Stability against breakup of charges (−1, +2, +2, −3) of masses (10, 5, 3, 1) in a plane

Four point charges move in a continuous plane, with H = Σ pᵢ²/2mᵢ + Σᵢ<ⱼ qᵢqⱼ/rᵢⱼ and ħ = 1. Particles 1 to 4 have charges −1, +2, +2, −3 and masses 10, 5, 3, 1. E is the bottom of the spectrum, at zero total momentum. Labels such as 12 name groups of particles. Is there a bound state, and by how much?

All bounds are rounded outwards (lower ones down, upper ones up). Percentages come from the printed numbers and, except the first trial function's, are rounded down.

By the HVZ theorem the continuum starts at the lowest breakup into two fragments. A trial energy proves binding only against lower bounds on those. A fragment with no attraction counts as 0, and a pair with attraction −g/r and ν = 1/mᵢ + 1/mⱼ has −2g²/ν. Triples are bounded below by a verified local energy (Barta) or by their pairs. Upper bounds come from Gaussians or from their own breakups. Rounded outwards:
12: g = 2, ν = 0.3, energy [−26.667, −26.666]
13: g = 2, ν = 13/30, energy [−18.462, −18.461]
24: g = 6, ν = 1.2, energy −60
34: g = 6, ν = 4/3, energy −54
123: [−26.718, −26.666], not shown to be below its pair 12
124: [−60.147, −60.000], not shown to be below its pair 24
134: [−54.092, −54.000], not shown to be below its pair 34
234: [−81.968, −81.489], at least 35% below its pair 24

The breakups are:
fragments | their charges | energy
234 + 1 | +1, −1 | [−81.968, −81.489]
12 + 34 | +1, −1 | [−80.667, −80.666]
13 + 24 | +1, −1 | [−78.462, −78.461]
124 + 3 | −2, +2 | [−60.147, −60.000]
134 + 2 | −2, +2 | [−54.092, −54.000]
123 + 4 | +3, −3 | [−26.718, −26.666]
14 + 23 | −4, +4 | 0
The lowest is 234 + 1. If the lowest breakup has oppositely charged fragments, their 1/r tail binds them. Here every breakup is of that type. So the system is bound whatever a trial function gives.

A first trial function is exp(−Σ aᵢⱼrᵢⱼ²), with a₁₂ = 68, a₁₃ = 4.4, a₂₄ = 3.5, a₃₄ = 30 and the rest zero. Its kinetic energy is Σaν ≈ (68 × 0.3 + 4.4 × 13/30 + 3.5 × 1.2 + 30 × 4/3) ≈ 66.5. Each ⟨1/r⟩ is √(2π/Ω), where Ω is the pair's resistance in a network of conductances aᵢⱼ: Ω₁₂ = 0.01432, Ω₁₃ = 0.1352, Ω₁₄ = 0.1396, Ω₂₃ = 0.1376, Ω₂₄ = 0.1402, Ω₃₄ = 0.03135. The potential energy is −2 × 20.95 − 2 × 6.817 + 3 × 6.709 + 4 × 6.757 − 6 × 6.694 − 6 × 14.16 ≈ −133.5. The total, about −67.0, is 18% short of −81.968.

Sums of such Gaussians, with every aᵢⱼ locally optimized as a random search adds terms, under a growing cap on their widths, give in ball arithmetic the upper bounds U. Margins are relative, and rounded down.
Gaussians | U | margin below −81.968 | below −81.489 (no proof) | seconds
1 | −66.9 | −18.4% | −18.0% | 0.01
3 | −81.8 | −0.205% | 0.381% | 0.05
8 | −92.4 | 12.7% | 13.3% | 0.2
20 | −96.145 | 17.2% | 17.9% | 0.5
60 | −97.181 | 18.5% | 19.2% | 1.7
200 | −97.288 | 18.6% | 19.3% | 8.2
With one Gaussian, this search's gain over the function above is lost in the rounding.

U first passes −81.968 with eight Gaussians. The system is bound, by at least 15.3. A separate splitting of H into triples gives E ≥ −112.74, so the binding energy is at most 31.3.

In the last trial state (⟨1/r⟩ is rounded so as to raise the energy, and ⟨r⟩ is uncertified):
pairs | qᵢqⱼ | ⟨1/r⟩ | ⟨r⟩ | ⟨r⟩ of the pair alone
12 | −2 | 19.970 | 0.105 | 0.0750
13 | −2 | 14.149 | 0.134 | 0.108
14 | +3 | 10.316 | 0.154 | –
23 | +4 | 9.8673 | 0.149 | –
24 | −6 | 16.720 | 0.122 | 0.100
34 | −6 | 16.071 | 0.123 | 0.111